Which of P, Q, G, T1 and T2 are needed: 6 electrons in 7 orbitals of SiC²⁺ at 2.65 Å

SiC²⁺, with its nuclei 2.65 Å apart along z. We keep 6 electrons in 7 localized ROHF/cc-pVDZ orbitals of the triplet, and freeze the other 12. Filled in the mean field: 1 = s(C), 2 = s(Si). Half filled: 3 = p(C), 4 = σ(Si–C). Empty: 5 = p′(C), 6 = p(Si), 7 = σ*(Si–C).

H = Σ h_pq E_pq + ½ Σ (pq|rs)(E_pq E_rs − δ_qr E_ps), where E_pq = a_p†a_q + b_p†b_q, and a and b annihilate up and down electrons. Our bounds are for this finite model, defined by these rounded integrals, with h_pq = h_qp, (pq|rs) = (qp|rs) = (rs|pq) and all others zero. Repulsion integrals under 8 were replaced by their mean field. All energies are in millihartree.
h11 = −3107, h22 = −2422, h33 = −2736, h44 = −2638, h55 = −2731, h66 = −2023, h77 = −2257, h12 = −70, h14 = 27, h17 = 189, h24 = −139, h27 = −127, h36 = 68, h47 = 216
(11|11) = 567, (11|22) = 218, (11|33) = 555, (11|44) = 469, (11|55) = 557, (11|66) = 210, (11|77) = 344, (22|22) = 447, (22|33) = 195, (22|44) = 241, (22|55) = 191, (22|66) = 385, (22|77) = 343, (33|33) = 605, (33|44) = 468, (33|55) = 547, (33|66) = 193, (33|77) = 319, (44|44) = 468, (44|55) = 469, (44|66) = 224, (44|77) = 330, (55|55) = 612, (55|66) = 188, (55|77) = 317, (66|66) = 372, (66|77) = 299, (77|77) = 350
(13|13) = 109, (14|14) = 89, (15|15) = 109, (17|17) = 51, (24|24) = 27, (26|26) = 81, (27|27) = 59, (34|34) = 31, (35|35) = 31, (36|36) = 9, (37|37) = 12, (45|45) = 31, (47|47) = 97, (57|57) = 12, (67|67) = 16
(11|12) = 14, (11|14) = −10, (11|17) = −92, (11|24) = 45, (11|27) = 31, (11|36) = −42, (11|47) = −125, (22|14) = 49, (22|17) = 20, (22|24) = −19, (22|27) = 9, (22|36) = 21, (22|47) = 82, (33|12) = 8, (33|14) = −50, (33|17) = −77, (33|24) = 41, (33|27) = 25, (33|36) = −52, (33|47) = −133, (44|14) = −54, (44|17) = −30, (44|24) = 35, (44|27) = 23, (44|36) = −31, (44|47) = −108, (55|14) = −53, (55|17) = −76, (55|24) = 41, (55|27) = 24, (55|36) = −45, (55|47) = −136, (66|14) = 38, (66|17) = 13, (66|24) = −14, (66|27) = 12, (66|36) = 19, (66|47) = 61, (77|14) = 30, (77|17) = −22, (77|24) = 8, (77|27) = 14
(12|14) = 10, (12|24) = 11, (12|27) = 15, (13|16) = −12, (13|26) = 9, (13|34) = −28, (13|37) = −17, (13|46) = 8, (14|17) = −29, (14|27) = 11, (14|36) = 14, (14|47) = 46, (15|45) = −28, (15|57) = −18, (17|24) = −9, (17|36) = 10, (17|47) = 33, (23|26) = 8, (24|27) = 34, (24|47) = −19, (34|37) = −8, (36|47) = 24, (45|57) = −9, (46|67) = 8

We want the energy E of the lowest triplet to within 20. In which order should the standard conditions be added, and which make others redundant? The variational 2-RDM (two-electron reduced density matrix) lower bound, or bootstrap, is a semidefinite program. Its unknowns are the one- and two-body moments (expectation values), and it minimizes ⟨H⟩ under conditions that the true state meets. The moments that it finds, the minimizer, need not be those of any state. They can be taken real, and averaged over spin rotations and the changes of orbitals' signs that leave H unchanged. For an open shell, averaging over rotations makes the program smaller but the bound weaker. They obey the sum rules ⟨N⟩ = 6, ⟨E_pq N⟩ = 6⟨E_pq⟩ and ⟨S²⟩ = 2. The usual conditions are ⟨O†O⟩ ≥ 0 for every O that removes two electrons (the P condition), adds two (Q) or moves one (G), and each splits into a singlet and a triplet block by the spin of O. We start with P alone. We leave aside doublet T2, which is by far the largest block. At each step we try several further conditions, and keep the cheapest that meets the target, or else the cheapest that gains at least two thirds as much as the best.

For orbital 1, say, α1 = a1†a1, β1 = b1†b1, α1′ = 1 − α1, n1 = E11, m1 = 2 − n1, q1 = n1 − 1, S1 is its spin, and z1, s1 and d1 project on zero, single and double occupation. A configuration lists the number of electrons in each orbital. The upper bound comes from a truncated configuration-interaction (CI) trial state, here CISD (up to two electrons moved from 2211000), at −11458.937. Its main configurations, with their weights rounded down, are 2211000 92.9%, 0211200 1.4%, 2011020 1.1%, 1211001 0.85%, 2111001 0.45%, 2011002 0.39%. We build several such states with the help of full CI, which is affordable here, and pick one with a small error. Full CI also guides the search, by showing how much is left to gain. Numbers are computed in floating point unless they are called proved. Proved bounds are rounded outwards. Unproved energies and gains can be off by 1 in their last digit, as we round them so that they add up. Working uses the printed numbers, an expectation value given without working uses the unrounded moments, and a 0 may be a small number rounded.

Step 1. P alone gives −13660.378, which leaves a gap of 2201.441. We show a few of the moments, rounded, in units of 10⁻³. We mostly pick ones that differ a lot from the trial state's, or that a test below depends on.
moment | meaning | trial state | minimizer
m2 | holes in s(Si) | 43 | −956
z1 | s(C) empty | 19 | −1651
z2 | s(Si) empty | 18 | −1956
m1m2 | holes in s(C) times holes in s(Si) | 1 | 5942
S1·S2 | spin correlation of s(C) and s(Si) | 0 | −1103
E41 | an electron from s(C) to σ(Si–C) | −19 | −914
E71 | an electron from s(C) to σ*(Si–C) | 11 | −110
Against the trial state, the minimizer changes the terms of H that move no electrons by −1727.65. Among the others, it saves most on moving an electron from s(C) to σ(Si–C) (−460.09).

To find the numbered tests, we scan thousands of simple inequalities at the minimizer, and pick a few that it breaks, favouring short ones with a large estimated gain.

(1) This tests a diagonal element of Q on s(Si), with u = a2†b2†.
⟨u†u⟩ = ⟨α2′β2′⟩ = ⟨z2⟩ = −1956, which is impossible. The trial state gives 17.6.

(2) This tests the spins and occupations of s(C) and s(Si) with the G operators u = a2†a1 and v = b2†b1.
⟨u†u⟩ = ⟨α1α2′⟩ = ⟨½ m2 − ¼ m1m2 − ⅓ S1·S2⟩ = ½(−956) − ¼(5942) − ⅓(−1103) ≈ −1596, which is already impossible
⟨v†v⟩ = ⟨β1β2′⟩ = ⟨½ m2 − ¼ m1m2 − ⅓ S1·S2⟩ = ½(−956) − ¼(5942) − ⅓(−1103) ≈ −1596, which is already impossible
⟨u†v⟩ = ⟨a1†b2†b1a2⟩ = ⟨−⅔ S1·S2⟩ = −⅔(−1103) ≈ 735
For O = u − v, ⟨O†O⟩ = −1596 + (−1596) − 2(735) = −4662, which is impossible. The trial state gives 43.

Erdahl's T1 condition is ⟨O†O + OO†⟩ ≥ 0 for any sum O of products of three annihilators. The three-body terms cancel. T2 is like T1, but for products of a creator followed by two annihilators. Doublet or quartet limits O to that spin.
A condition's cost is its number of Lagrange multipliers: one for an equation or inequality, and r(r + 1)/2 for each spin block with r rows, which makes 3724 for P, Q and G. Its least eigenvalue is that of its matrix at the current minimizer, in the moments' units, with a row for each distinct product of operators. Its gain is the rise in the bound when we add it and solve again.
condition | cost | least eigenvalue | gain
singlet Q | 406 | −1969 | 1210.951
triplet Q | 231 | −544 | 1041.390
singlet G | 1225 | −5910 | 2074.373
triplet G | 1225 | −2640 | 1195.930
doublet T1 | 6328 | −1977 | 1980.378
quartet T1 | 630 | −550 | 951.445
quartet T2 | 10878 | −2648 | 1596.713
We keep singlet G, and the gap falls to 127.068.

Step 2.
moment | meaning | trial state | minimizer
s3 | p(C) singly occupied | 990 | 438
z1 | s(C) empty | 19 | 781
z2 | s(Si) empty | 18 | 259
m1q3 | holes in s(C) times excess electrons in p(C) | 0 | 585
E41 | an electron from s(C) to σ(Si–C) | −19 | −244

(3) Let T = S1 + S2 + S7, the spin of s(C), s(Si) and σ*(Si–C), and X = s7 − s1 − s2. If just 7 is singly occupied, X = 1 and a spin is left over, so T² ≥ ¾. Otherwise X ≤ 0. So T² ≥ ¾X.
⟨T² − ¾X⟩ = ⟨(3/2) s1 + (3/2) s2 + 2 S1·S2 + 2 S1·S7 + 2 S2·S7⟩ = (3/2)(−1566) + (3/2)(−380) + 2(−210) + 2(15) + 2(4) = −3301, which is impossible. The trial state gives 40.

(4) This tests the spins and occupations of s(C) and p(C) with the Q operators u = a1†b3† and v = b1†a3†.
⟨u†u⟩ = ⟨α1′β3′⟩ = ⟨¼ m1 − ¼ m1q3 − ⅓ S1·S3⟩ = ¼(−4) − ¼(585) − ⅓(82) ≈ −175, which is already impossible
⟨v†v⟩ = ⟨β1′α3′⟩ = ⟨¼ m1 − ¼ m1q3 − ⅓ S1·S3⟩ = ¼(−4) − ¼(585) − ⅓(82) ≈ −175, which is already impossible
⟨u†v⟩ = ⟨−a1†b3†b1a3⟩ = ⟨⅔ S1·S3⟩ = ⅔(82) ≈ 55
For O = u − v, ⟨O†O⟩ = −175 + (−175) − 2(55) = −460, which is impossible. The trial state gives 20.4.

condition | cost | least eigenvalue | gain
singlet Q | 406 | −260 | 54.074
triplet Q | 231 | −146 | 36.148
triplet G | 1225 | −931 | 64.515
doublet T1 | 6328 | −322 | 81.994
quartet T1 | 630 | −157 | 46.759
quartet T2 | 10878 | −1040 | 63.845
We keep triplet G, and the gap falls to 62.553.

Step 3.
moment | meaning | trial state | minimizer
q3 | excess electrons in p(C) | −8 | −211
s3 | p(C) singly occupied | 990 | 744
m1n7 | holes in s(C) times electrons in σ*(Si–C) | 25 | 116
E31² | a pair from s(C) to p(C) | −2 | −277
E51² | a pair from s(C) to p′(C) | −236 | −388

(5) This tests the amplitude for moving a pair from s(C) to p(C) with the T1 operators u = a1b1a7, v = a3b3a7 and w = a5b5a7, writing (u,v) for ⟨u†v + vu†⟩.
(u,u) = ⟨α1β1α7 + α1′β1′α7′⟩ = ⟨½ n7 + z1 − ½ m1n7⟩ = ½(99) + 58 − ½(116) = 49.5
(v,v) = ⟨α3β3α7 + α3′β3′α7′⟩ = ⟨½ − ½ q3 − ½ s3 + ½ q3n7⟩ = 500 − ½(−211) − ½(744) + ½(−7) = 230
(w,w) = ⟨α5β5α7 + α5′β5′α7′⟩ = ⟨1 − n5 − ½ n7 + d5 + ½ n5n7⟩ = 1000 − 232 − ½(99) + 45 + ½(64) = 795.5
(u,v) = ⟨a3†b3†b1a1⟩ = ⟨½ E31²⟩ = ½(−277) = −138.5
(u,w) = ⟨a5†b5†b1a1⟩ = ⟨½ E51²⟩ = ½(−388) = −194
(v,w) = ⟨a5†b5†b3a3⟩ = ⟨½ E53²⟩ = ½(63) = 31.5
For O = 5u + 2v + w, (O,O) = 25(49.5) + 4(230) + 795.5 + 20(−138.5) + 10(−194) + 4(31.5) = −1631, which is impossible. The trial state gives 455.

T2′ extends T2 by letting each of its two squares add its own single annihilators, on any of the same orbitals, to O.
(6) This tests the amplitude for moving a pair from s(C) to p(C) with the T2′ operators u = β1′a1, v = b1†a3b3 and w = b1†a5b5.
(u,u) = ⟨α1β1′ + α1′β1′⟩ = ⟨½ m1⟩ = ½(134) = 67
(v,v) = ⟨β1′α3β3 + β1α3′β3′⟩ = ⟨½ − ½ q3 − ½ s3 + ½ m1q3⟩ = 500 − ½(−211) − ½(744) + ½(21) = 244
(w,w) = ⟨β1′α5β5 + β1α5′β5′⟩ = ⟨1 − ½ m1 − n5 + d5 + ½ m1n5⟩ = 1000 − ½(134) − 232 + 45 + ½(194) = 843
(u,v) = ⟨a3†b3†b1a1⟩ = ⟨½ E31²⟩ = ½(−277) = −138.5
(u,w) = ⟨a5†b5†b1a1⟩ = ⟨½ E51²⟩ = ½(−388) = −194
(v,w) = ⟨a5†b5†b3a3⟩ = ⟨½ E53²⟩ = ½(63) = 31.5
For O = 4u + 2v + w, (O,O) = 16(67) + 4(244) + 843 + 16(−138.5) + 8(−194) + 4(31.5) = −751, which is impossible. The trial state gives 492.

condition | cost | least eigenvalue | gain
singlet Q | 406 | −86 | 18.473
triplet Q | 231 | 7.2 | 0.000
doublet T1 | 6328 | −93 | 24.690
quartet T1 | 630 | −17 | 2.524
quartet T2 | 10878 | −24 | 3.791
The last addition has cut the gain of triplet Q from 36.148 to 0.000. We keep singlet Q, and the gap falls to 44.080.

Step 4.
moment | meaning | trial state | minimizer
q3 | excess electrons in p(C) | −8 | −336
s3 | p(C) singly occupied | 990 | 639
z1 | s(C) empty | 19 | 68
q3n5 | excess electrons in p(C) times electrons in p′(C) | 0 | −219
E31² | a pair from s(C) to p(C) | −2 | −176
Against the trial state, the minimizer changes the terms of H that move no electrons by +59.19. Among the others, it saves most on moving a pair from s(C) to p(C) (−18.96), then an electron from σ(Si–C) to σ*(Si–C) (−18.09), then an electron from s(C) to σ*(Si–C) (−11.86).

(7) This tests the spins and occupations of s(C) and p′(C) with the T2′ operators u = b1†a1b5, v = α1′a5 and w = β1′a5.
(u,u) = ⟨α1β1′β5 + α1′β1β5′⟩ = ⟨½ m1 − z1 − ⅔ S1·S5⟩ = ½(156) − 68 − ⅔(21) = −4, which is already impossible
(v,v) = ⟨α1′α5 + α1′α5′⟩ = ⟨½ m1⟩ = ½(156) = 78
(w,w) = ⟨β1′α5 + β1′α5′⟩ = ⟨½ m1⟩ = ½(156) = 78
(u,v) = ⟨−a1†b5†b1a5⟩ = ⟨⅔ S1·S5⟩ = ⅔(21) = 14
(u,w) = ⟨a1†b5†b1a5⟩ = ⟨−⅔ S1·S5⟩ = −⅔(21) = −14
(v,w) = ⟨α1′β1′⟩ = ⟨z1⟩ = 68
For O = 2u − v + w, (O,O) = 4(−4) + 78 + 78 − 4(14) + 4(−14) − 2(68) = −108, which is impossible. The trial state gives 48.

(8) This tests the spins and occupations of s(C), p(C) and p′(C) with the T1 operators u = a1a3b5 and v = a1b3a5.
(u,u) = ⟨α1α3β5 + α1′α3′β5′⟩ = ⟨¼ m1 + ¼ n5 − ¼ m1q3 − ¼ m1n5 + ¼ q3n5 + ⅓ S1·S3 − ⅓ S1·S5 − ⅓ S3·S5⟩ = ¼(156) + ¼(327) − ¼(22) − ¼(219) + ¼(−219) + ⅓(22) − ⅓(21) − ⅓(27) ≈ −2.9, which is already impossible
(v,v) = ⟨α1β3α5 + α1′β3′α5′⟩ = ⟨¼ m1 + ¼ n5 − ¼ m1q3 − ¼ m1n5 + ¼ q3n5 − ⅓ S1·S3 + ⅓ S1·S5 − ⅓ S3·S5⟩ = ¼(156) + ¼(327) − ¼(22) − ¼(219) + ¼(−219) − ⅓(22) + ⅓(21) − ⅓(27) ≈ −3.6, which is already impossible
(u,v) = ⟨−a3†b5†b3a5⟩ = ⟨⅔ S3·S5⟩ = ⅔(27) = 18
For O = u − v, (O,O) = −2.9 + (−3.6) − 2(18) = −42.5, which is impossible. The trial state gives 12.2.

condition | cost | least eigenvalue | gain
triplet Q | 231 | 7.9 | 0.000
doublet T1 | 6328 | −29 | 18.134
quartet T1 | 630 | −17 | 2.051
quartet T2 | 10878 | −23 | 6.464
The last addition has raised the gain of quartet T2 from 3.791 to 6.464. We keep doublet T1, and the gap falls to 25.946.

Step 5.
moment | meaning | trial state | minimizer
n5 | electrons in p′(C) | 36 | 362
s3 | p(C) singly occupied | 990 | 674
z1 | s(C) empty | 19 | 51
m2n6 | holes in s(Si) times electrons in p(Si) | 49 | 86
E74 | an electron from σ(Si–C) to σ*(Si–C) | 66 | 78

(9) This tests the spins and occupations of s(C) and p(C) with the T2′ operators u = b1†a1b3, v = α1′a3 and w = β1′a3.
(u,u) = ⟨α1β1′β3 + α1′β1β3′⟩ = ⟨½ m1 − z1 − ⅔ S1·S3⟩ = ½(117) − 51 − ⅔(11) ≈ 0.2
(v,v) = ⟨α1′α3 + α1′α3′⟩ = ⟨½ m1⟩ = ½(117) = 58.5
(w,w) = ⟨β1′α3 + β1′α3′⟩ = ⟨½ m1⟩ = ½(117) = 58.5
(u,v) = ⟨−a1†b3†b1a3⟩ = ⟨⅔ S1·S3⟩ = ⅔(11) ≈ 7.3
(u,w) = ⟨a1†b3†b1a3⟩ = ⟨−⅔ S1·S3⟩ = −⅔(11) ≈ −7.3
(v,w) = ⟨α1′β1′⟩ = ⟨z1⟩ = 51
For O = 2u − v + w, (O,O) = 4(0.2) + 58.5 + 58.5 − 4(7.3) + 4(−7.3) − 2(51) ≈ −43, which is impossible. The trial state gives 20.9.

(10) This tests the amplitude for moving an electron from σ(Si–C) to σ*(Si–C) with the T1 operators u = a2a4a6, v = a2a6a7 and w = a1a2a6.
(u,u) = ⟨α2α4α6 + α2′α4′α6′⟩ = ⟨¼ m2 + ¼ n6 − ¼ m2q4 − ¼ m2n6 + ¼ q4n6 + ⅓ S2·S4 + ⅓ S2·S6 + ⅓ S4·S6⟩ = ¼(76) + ¼(79) − ¼(−4) − ¼(86) + ¼(−20) + ⅓(−9) + ⅓(−4) + ⅓(1) = 9.25
(v,v) = ⟨α2α6α7 + α2′α6′α7′⟩ = ⟨½ m2 − ¼ m2n6 − ¼ m2n7 + ¼ n6n7 + ⅓ S2·S6 + ⅓ S2·S7 + ⅓ S6·S7⟩ = ½(76) − ¼(86) − ¼(65) + ¼(36) + ⅓(−4) + ⅓(−5) + ⅓(2) ≈ 6.9
(w,w) = ⟨α1α2α6 + α1′α2′α6′⟩ = ⟨½ n6 + ¼ m1m2 − ¼ m1n6 − ¼ m2n6 + ⅓ S1·S2 + ⅓ S1·S6 + ⅓ S2·S6⟩ = ½(79) + ¼(24) − ¼(35) − ¼(86) + ⅓(−1) + ⅓(−1) + ⅓(−4) = 13.25
(u,v) = ⟨a7†a4α2′ − a7†a4α6⟩ = ⟨⅙ E74m2 − ⅙ E74n6 + ⅙ E72E24 + ⅙ E64E76⟩ = ⅙(18) − ⅙(−32) + ⅙(6) + ⅙(28) = 14
(u,w) = ⟨a4†a1α2′ − a4†a1α6⟩ = ⟨⅙ E41m2 − ⅙ E41n6 + ⅙ E42E21 + ⅙ E61E46⟩ = ⅙(−1) − ⅙(−8) + ⅙(3) + ⅙(4) ≈ 2.3
(v,w) = ⟨−a7†a1α2′ + a7†a1α6⟩ = ⟨−⅙ E71m2 + ⅙ E71n6 − ⅙ E72E21 − ⅙ E61E76⟩ = −⅙(10) + ⅙(−13) − ⅙(8) − ⅙(11) = −7
For O = 2u − 2v − w, (O,O) = 4(9.25) + 4(6.9) + 13.25 − 8(14) − 4(2.3) + 4(−7) ≈ −71, which is impossible. The trial state gives 7.9.

condition | cost | least eigenvalue | gain
triplet Q | 231 | 1.5 | 0.000
quartet T1 | 630 | −9.1 | 0.917
quartet T2 | 10878 | −13 | 3.354
We keep quartet T2, and the gap falls to 22.592.

We stop here, at our limit of five steps.

The bound falls short of the target.

We are left with singlet P, triplet P, singlet G, triplet G, singlet Q, doublet T1 and quartet T2, which cost 20699 and leave 22.592. For comparison, P, Q and G leave 44.081, and all nine blocks leave 22.116. Adding all of T2′ to those, at a cost of 74781, would leave 8.194.

For the member of the multiplet with Sz = S, which S₊ annihilates, instead of the average over rotations, P, Q and G alone would cost 10675 and leave an energy gap of 18.402.

For the conditions that we kept, the Lagrange multipliers write H as a constant plus terms with nonnegative expectation values (a sum-of-squares certificate, too long to print). Rounding them and the trial state, checking in exact arithmetic and rounding the result outwards proves −11481.530 ≤ E ≤ −11458.937.
Evaluating the certificate in the trial state shows where the remaining gap is, rounded so as to add up: 1.659 in singlet P, 0.495 in triplet P, 9.074 in singlet G, 0.139 in triplet G, 3.469 in singlet Q, 5.359 in doublet T1 and 2.397 in quartet T2. Full CI gives −11461.030, so 2.093 of the gap is the trial state's own error.